A quantum dot of 21 unit cubes in three layers

Layer 1:
· · · · ·
· · · · ·
A B C · ·
D E · · ·

Layer 2:
F G · · ·
H I · · ·
J K L M N
· O P · ·

Layer 3:
· · · · ·
· · · Q ·
· R S T ·
· U · · ·

Layers are stacked along z, with x to the right and y up the page. Bound the lowest eigenvalue λ of the continuum −∇² in the union of A to U, with ψ = 0 on its surface. How much does λ rise when one cube is removed?

Bounds, including those on each rise, are rounded outwards (lower ones down, upper ones up). Gaps and rises come from the printed bounds.

Enlarging the dot lowers λ, so the enclosing 5×4×3 box gives λ ≥ π²(1/25 + 1/16 + 1/9) ≥ 2.108. The ball of the same volume 21, with a radius just under 1.7115, lies lower too (Faber–Krahn), so λ ≥ π²/1.7115² ≥ 3.369. Along a wall-to-wall chord of length ℓ, the kinetic energy is at least π²/ℓ² per unit probability. Summed over the axis-parallel chords through a point, 1/ℓ² is 1/25 + 1/16 + 1/9 = 769/3600 in K; 1/25 + 1/9 + 1/4 = 361/900 in J and L; 1/16 + 1/9 + 1/4 = 61/144 in O; 1/9 + 1/9 + 1/4 = 17/36 in B and R; 1/9 + 1/4 + 1/4 = 11/18 in A, E and T; 1/9 + 1/9 + 1 = 11/9 in C and S; and no less in D, F, G, H, I, M, N, P, Q and U. So λ ≥ 769π²/3600 ≥ 2.108.

A plane section, which costs at least its own lowest level (certified separately), can replace two of the chords. Each cube then pays for its section and for the chord normal to it.

normal | sections and their lower bounds | a cheapest cube | λ ≥
x | BEGIKORU 3.26; CLPS 8.10; ADFHJ 8.51; MQT 9.58; N 19.73 | K: 3.26 + π²/25 | 3.65
y | ABCJKLMNRST 2.29; DEOPU 7.68; FG, HI 12.33; Q 19.73 | K: 2.29 + π²/16 | 2.90
z | FGHIJKLMNOP 3.14; ABCDE 4.69; QRSTU 8.98 | K: 3.14 + π²/9 | 4.23

The inscribed 3×1×2 box ABCJKL gives λ ≤ 49π²/36 ≤ 13.44. A better trial state mixes the normalized ground states of four boxes, each extended by zero: u₁ on ABCJKL (3×1×2, level 13.44), u₂ on BEKORU (1×2×3, level 13.44), u₃ on KLMRST (3×1×2, level 13.44) and u₄ on KLOP (2×2×1, level 14.81). Where they overlap, (∫uᵢuⱼ, ∫∇uᵢ·∇uⱼ) is (0.348, 1.63) for u₁u₂; (0.193, 1.46) for u₁u₃; (0.291, 1.77) for u₁u₄ and u₃u₄; (0.174, 0.812) for u₂u₃; (0.429, 2.60) for u₂u₄. These are rounded to the safe side, and ψ = 9u₁ + 10u₂ + 6u₃ + 7u₄ has ∫ψ² ≥ 491.534 and ∫|∇ψ|² ≤ 4926.39, so λ ≤ 10.03.

Hersch's method gives each shared face its own number p, and adds p∫ψ² over that face to the energy on one side and −p∫ψ² on the other, which changes nothing in total. Each cube then separates into intervals with these Robin coefficients at their ends (∞ at walls), and λ is at least the lowest cube's level. The table gives each interval's two coefficients and its ground state, with rounded constants and coordinates measured within the cube, and adds up the exact levels, each rounded down.

cube | x ends: ground state | y | z | level ≥
A | (∞, −0.8): sin(0.759x) | (1.3, ∞): sin(2.12(1−y)) | (∞, −0.5): sin(1.17z) | 0.57 + 4.49 + 1.35 = 6.41
B | (0.8, 1.4): cos(1.34x − 0.54) | (1, ∞): sin(2.03(1−y)) | (∞, −0.8): sin(0.759z) | 1.80 + 4.11 + 0.57 = 6.48
C | (−1.4, ∞): sinh(1.14(1−x)) | (∞, ∞): sin(πy) | (∞, −1.6): sinh(1.43z) | −1.31 + 9.86 − 2.04 = 6.51
D | (∞, −1.7): sinh(1.55x) | (∞, −1.3): sinh(0.978y) | (∞, ∞): sin(πz) | −2.42 − 0.96 + 9.86 = 6.48
E | (1.7, ∞): sin(2.22(1−x)) | (∞, −1): y | (∞, −0.4): sin(1.26z) | 4.94 + 1.59 = 6.53
F | (∞, 0.1): sin(1.63x) | (−2.5, ∞): sinh(2.46(1−y)) | (∞, ∞): sin(πz) | 2.66 − 6.08 + 9.86 = 6.44
G | (−0.1, ∞): sin(1.50(1−x)) | (−2.4, ∞): sinh(2.36(1−y)) | (∞, ∞): sin(πz) | 2.26 − 5.56 + 9.86 = 6.56
H | (∞, −0.8): sin(0.759x) | (−2, 2.5): sinh(1.99(1−y) + 1.1) | (∞, ∞): sin(πz) | 0.57 − 3.97 + 9.86 = 6.46
I | (0.8, ∞): sin(1.96(1−x)) | (−2.6, 2.4): cosh(2.60(1−y) + 1.6) | (∞, ∞): sin(πz) | 3.83 − 6.77 + 9.86 = 6.92
J | (∞, −1.6): sinh(1.43x) | (∞, 2): sin(2.29y) | (0.5, ∞): sin(1.84(1−z)) | −2.04 + 5.23 + 3.37 = 6.56
K | (1.6, 1): cos(1.44x − 0.84) | (0.9, 2.6): sin(1.56(1−y) + 0.54) | (0.8, 1.7): cos(1.40z − 0.52) | 2.08 + 2.42 + 1.96 = 6.46
L | (−1, 2.6): sinh(0.813(1−x) + 0.32) | (1.5, ∞): sin(2.17(1−y)) | (1.6, 1.5): cos(1.56z − 0.80) | −0.67 + 4.72 + 2.44 = 6.49
M | (−2.6, 3.6): sinh(2.60(1−x) + 0.91) | (∞, ∞): sin(πy) | (∞, 0.8): sin(1.96z) | −6.74 + 9.86 + 3.83 = 6.95
N | (−3.6, ∞): sinh(3.59(1−x)) | (∞, ∞): sin(πy) | (∞, ∞): sin(πz) | −12.93 + 9.86 + 9.86 = 6.79
O | (∞, 1.5): sin(2.17x) | (∞, −0.9): sin(0.542y) | (0.4, 1.6): cos(1.23z − 0.31) | 4.72 + 0.29 + 1.51 = 6.52
P | (−1.5, ∞): sinh(1.29(1−x)) | (∞, −1.5): sinh(1.29y) | (∞, ∞): sin(πz) | −1.66 − 1.66 + 9.86 = 6.54
Q | (∞, ∞): sin(πx) | (−3.6, ∞): sinh(3.59(1−y)) | (∞, ∞): sin(πz) | 9.86 − 12.93 + 9.86 = 6.79
R | (∞, 1.3): sin(2.12x) | (1.4, ∞): sin(2.15(1−y)) | (−1.7, ∞): sinh(1.55(1−z)) | 4.49 + 4.61 − 2.42 = 6.68
S | (−1.3, 1.1): cosh(1.32(1−x) + 1.2) | (∞, ∞): sin(πy) | (−1.5, ∞): sinh(1.29(1−z)) | −1.74 + 9.86 − 1.66 = 6.46
T | (−1.1, ∞): sinh(0.553(1−x)) | (∞, 3.6): sin(2.53y) | (−0.8, ∞): sin(0.759(1−z)) | −0.31 + 6.39 + 0.57 = 6.65
U | (∞, ∞): sin(πx) | (∞, −1.4): sinh(1.14y) | (−1.6, ∞): sinh(1.43(1−z)) | 9.86 − 1.31 − 2.04 = 6.51

Hence λ ≥ 6.41, set by A, which beats the planes' 4.23. Subdividing tightens this. Each row below uses the optimal p on its grid for the lower bound, and Rayleigh–Ritz with piecewise triquadratic functions for the upper one. Graded parts grow as 1:3:5 from both ends.

parts per side | numbers p | functions | lower | upper | gap/upper | time
1 | 30 | 61 | 6.51 | 7.95 | 18% | 10 ms
2 equal | 372 | 867 | 6.84 | 7.74 | 12% | 70 ms
4 equal | 3504 | 8743 | 7.18 | 7.64 | 6.0% | 1.2 s
4 graded | 3504 | 8743 | 7.30 | 7.61 | 4.1% | 1.3 s
6 graded | 12420 | 31691 | 7.42 | 7.59 | 2.2% | 13 s

Removing a cube can only raise λ. The same method encloses the new level, here for seven of the cubes, favouring the well-occupied ones, beside the (uncertified) probability that each held before. Rises are measured from [7.42, 7.59].

removed | probability | lower | upper | rise
B | 12% | 8.99 | 9.33 | 18% to 26%
C | 1.9% | 7.87 | 8.21 | 3.6% to 11%
E | 4.2% | 8.14 | 8.46 | 7.2% to 15%
K | 38% | 12.53 | 12.89 | 65% to 74%
L | 12% | 8.91 | 9.25 | 17% to 25%
O | 12% | 9.45 | 9.80 | 24% to 33%
P | 2.9% | 8.12 | 8.44 | 6.9% to 14%